TM gap above band 7 of a centred rectangular photonic crystal of square rods, with plane group c2mm

Light in the plane of an infinite crystal obeys −∇²E = (2πν)² εE, for the field perpendicular to the plane, where ν is 1 over the vacuum wavelength. The cell is spanned by perpendicular vectors of lengths 1 and 1.5, with the extra translation (1/2, 1/2). With centres in fractional coordinates, ε = 9 in a square of side 0.1 (parallel to the axes) centred at (0, 0); ε = 9 in squares of side 0.22 (parallel to the axes) centred at (0, 1/4) and (0, 3/4); and ε = 1 elsewhere. Bound max ν₇(k) and min ν₈(k) over the Brillouin zone.

Bounds, including that on |k|, are rounded outwards (lower ones down, upper ones up). So are the percentages that bound gap/midgap, which come from the printed bounds on ν.

Wave vectors are listed in the reciprocal basis, so exp(2πi G·r) is periodic for integers G = (h, j) with h + j even, and |G|² = h² + (4/9)j². The squares fill f = 2×0.1²/1.5 ≈ 0.01333 and 4×0.22²/1.5 ≈ 0.1291 of the cell. So ε has mean 2.139 and Fourier coefficients 8 × Σ f F S, where F is the product of sin x/x at x = π × side × each Cartesian component of G, and S is the mean of exp(−2πi G·r) over the centres. These are the first few, with each entry calculated from unrounded values:

G | G² | F | S | coefficient
(1, 1) | 13/9 | 0.976, 0.890 | 1, 0 | 0.104
(0, 2) | 16/9 | 0.971, 0.864 | 1, −1 | −0.789
(2, 0) | 4 | 0.935, 0.711 | 1, 1 | 0.834
(1, 3) | 5 | 0.920, 0.655 | 1, 0 | 0.098
(2, 2) | 52/9 | 0.908, 0.614 | 1, −1 | −0.537
(0, 4) | 64/9 | 0.887, 0.523 | 1, 1 | 0.634
(3, 1) | 85/9 | 0.852, 0.408 | 1, 0 | 0.091

Write [g] for a function's matrix in the kept plane waves. Ritz's method, with [ε], gives upper bounds. By Cauchy–Schwarz, multiplication by a positive g is at least the operator that is [1/g]⁻¹ on those waves and 0 on the rest. Apply that to g = c − ε, with a constant c > 9. The omitted waves then decouple and see ε = c. So replacing [ε] by c − [1/g]⁻¹ gives lower bounds, so long as each omitted wave has |k + G|² ≥ cν².

Symmetry and time reversal leave 1/4 of the zone, a quadrilateral with corners Γ = (0, 0), (0, 1), (13/18, 0) and (5/18, 1). There |k| ≤ 0.7223, so c = (least omitted |G| − 0.7223)²/1.28², rounded down, serves up to ν = 1.28. Where a coarse search puts the edges:

waves | next G² | c | ν₇ at (0, 1) | ν₈ at (1/2, 1/2) | time
17 | 64/9 | 2.3 | ≤ 1.238, no lower bound | ≤ 1.310, no lower bound | 2 ms
43 | 20 | 8.58 | ≤ 1.103, no lower bound | ≤ 1.183, no lower bound | 3 ms
133 | 541/9 | 30.1 | [1.052, 1.070] | [1.126, 1.137] | 22 ms
347 | 149 | 80.4 | [1.0638, 1.0672] | [1.1326, 1.1348] | 0.2 s

With 347 waves, the symmetry points and corners have:

k | vacuum ν² | ν₇ | ν₈
Γ | 0, 13/9 (×4), 16/9 (×2), 4 (×2) | [1.062, 1.066] | [1.146, 1.149]
(1/2, 1/2) | 13/36 (×2), 5/4 (×2), 85/36 (×2), 109/36 (×2) | [1.030, 1.035] | [1.132, 1.135]
(0, 1) | 4/9 (×2), 1 (×2), 25/9 (×4) | [1.063, 1.068] | [1.199, 1.202]
(13/18, 0) | 0.52 (×3), 1.63, 2.30 (×2), 3.41 (×4) | [1.023, 1.027] | [1.168, 1.171]

The quadratic form is convex in k. So on a triangle, the top Ritz value in the centre's seven lowest states is greatest at a corner, and bounds ν₇ from above. Five triangles give ν₇ ≤ 1.1056:

corners | its ν there
Γ, (0, 1), (5/18, 1) | 1.1031, 1.0813, 1.0483
Γ, (13/36, 0), (1/2, 1/2) | 1.1056, 1.0200, 1.0805
Γ, (1/2, 1/2), (5/36, 1/2) | 1.0967, 1.0651, 1.0603
(5/36, 1/2), (1/2, 1/2), (5/18, 1) | 1.0697, 1.0454, 1.0407
(13/36, 0), (13/18, 0), (1/2, 1/2) | 1.0254, 1.0377, 1.0649

For ν₈, take the lower-bound form, replace it by its tangent in k at the centre, and add a large penalty, of rank seven, on its own seven lowest states there. The least eigenvalue is then at most ν₈², and concave in k, so it's least at a corner. Five triangles give ν₈ ≥ 1.0286:

corners | its ν there
Γ, (0, 1), (5/36, 1/2) | 1.0731, 1.1162, 1.1363
Γ, (13/36, 0), (1/2, 1/2) | 1.0654, 1.1392, 1.0822
Γ, (1/2, 1/2), (5/18, 1) | 1.0286, 1.1126, 1.0848
(5/36, 1/2), (0, 1), (5/18, 1) | 1.1028, 1.1884, 1.1545
(13/36, 0), (13/18, 0), (1/2, 1/2) | 1.1318, 1.1534, 1.1004

Now bisect the worst cell repeatedly, each half keeping its parent's bound if that is better.

triangles | max ν₇ ≤ | min ν₈ ≥ | gap/midgap ≥ | time
2 + 2 | 1.1530 | 1.0035 | not proved | 0.1 s
5 + 5 | 1.1056 | 1.0286 | not proved | 0.4 s
20 + 20 | 1.0706 | 1.1164 | 4.1% | 1.5 s
80 + 80 | 1.0673 | 1.1324 | 5.9% | 6.1 s
80 + 240 | 1.0673 | 1.1326 | 5.9% | 19 s

So 1.0673 < ν < 1.1326 has no TM mode. Conversely ν₇ ≥ 1.0638 at (0, 1) and ν₈ ≤ 1.1348 at (1/2, 1/2), which encloses both edges and limits the ratio to 6.5%. Before rounding, the cutoff's uncertainty in those two levels makes up nearly all of the enclosures' combined width. Those two Ritz states hold 91% and 62% of their electric energy where ε = 9.

With 149 waves and other sizes:

side | max ν₇ | min ν₈
0.07, 0.19 | [1.163, 1.198] | [1.178, 1.196]
0.09, 0.21 | [1.078, 1.109] | [1.140, 1.161]
0.11, 0.23 | [1.008, 1.036] | [1.099, 1.116]
0.13, 0.25 | [0.950, 0.974] | [1.061, 1.083]